Gap of a frustration-free condensate with 3 modes

N bosons with annihilators a, b, c have the Hamiltonian H/N, where H = 2B₁†B₁ + 2B₂†B₂ + 2B₃†B₃ + 2B₄†B₄ + B₅†B₅ and
B₁ = a² − ab
B₂ = a² − b²
B₃ = a² − bc
B₄ = ab − b²
B₅ = ac − bc
Bound the least nonzero level Δ as N → ∞.

All bounds are rounded outwards (lower ones down, upper ones up). The percentage width comes from the printed bounds.

H is a sum of positive terms hᵢⱼ, one for each pair of particles. On monomials in the creation operators it acts by differentiation, and is an integer matrix. Two particles: H = [[12,−2,0,−4,−2], [−4,4,0,−4,0], [0,0,1,0,−1], [−4,−2,0,8,0], [−4,0,−1,0,3]] on a²,ab,ac,b²,bc; and H = 0 on any other pair. So a pair term has norm at most 15.079.

Upper bounds. A condensate φ on which every B vanishes has zero energy. Move one boson to an eigenvector of the weighted sum of ∇B∇Bᵀ/|φ|². That state is an eigenstate of H/N up to an error of order 1/√N, so each nonzero eigenvalue x is at least Δ. For example, by amplitudes a:b:c,
0:0:1 has [[1,−1,0], [−1,3,0], [0,0,0]], x(x² − 4x + 2) = 0, so Δ ≤ 2 − √2 ≤ 0.5858.
1:1:1 has [[21,−17,−4], [−17,15,2], [−4,2,2]]/3, x(3x² − 38x + 26) = 0, so Δ ≤ (19 − √283)/3 ≤ 0.7258.

Lower bounds. H² sums products of pair terms that coincide (≥ 0), share one particle (T) or are disjoint (R ≥ 0). If T + tR ≥ κH for n particles and some fixed t, averaging over the n-subsets of N particles gives T + tR(n − 3)/(N − 3) ≥ κH(N − 2)/(n − 2). For large N the left side is at most H², so Δ ≥ κ/(n − 2). For n = 3, κ is the least generalized eigenvalue away from the zero mode. On the class of connected states on which H acts:
a³,a²b,a²c,ab²,abc,ac²,b³,b²c,bc²: H = [[36,−4,0,−4,−2,0,0,0,0], [−12,20,0,−8,0,0,−12,−4,0], [0,0,14,0,−3,0,0,−4,−4], [−12,−8,0,16,0,0,−12,0,0], [−12,0,−6,0,8,0,0,−6,0], [0,0,0,0,0,2,0,0,−2], [0,−4,0,−4,0,0,24,0,0], [0,−4,−4,0,−3,0,0,14,0], [0,0,−4,0,0,−2,0,0,6]], T = [[888,−144,8,−104,−58,0,96,28,0], [−432,336,16,−112,26,0,−216,−76,0], [24,16,66,0,−26,4,0,−22,−20], [−312,−112,0,264,16,0,−288,16,0], [−348,52,−52,32,72,0,0,−68,8], [0,0,4,0,0,4,0,0,−8], [96,−72,0,−96,0,0,408,0,0], [84,−76,−22,16,−34,0,0,122,0], [0,0,−20,0,4,−8,0,0,20]], κ = −0.5551
That proves nothing.

Lower bounds on Δ as n grows. Knabe's version uses only the n-particle gap ε and the pair term's norm, and the other columns are κ/(n − 2):
n | largest matrix | gap ε of H ≥ | Knabe (ε − 15.079)/(n − 2) | t = 0 | t = 1 | t = 100 | seconds
3 | 9 | 1.182 | none | fails (≈ −0.56) | fails (≈ −0.56) | fails (≈ −0.56) | 0.01
4 | 14 | 1.448 | none | fails (≈ −0.25) | fails (≈ −0.16) | 0.419 | 0.02
5 | 20 | 1.752 | none | fails (≈ −0.13) | fails (≈ −0.011) | 0.518 | 0.02
7 | 35 | 2.507 | none | fails (≈ −0.027) | 0.145 | 0.568 | 0.03
10 | 65 | 3.988 | none | 0.0375 | 0.283 | 0.5782 | 0.04
15 | 135 | 6.909 | none | 0.0828 | 0.414 | 0.5815 | 0.1
25 | 350 | 12.72 | none | 0.117 | 0.478 | 0.5834 | 1

So 0.5834 ≤ Δ ≤ 0.5858, a width of 0.41% of the upper bound. A worst state (uncertified) at n = 25, t = 100 has mean composition 3:1:96%, against 0:0:100% for the best condensate above.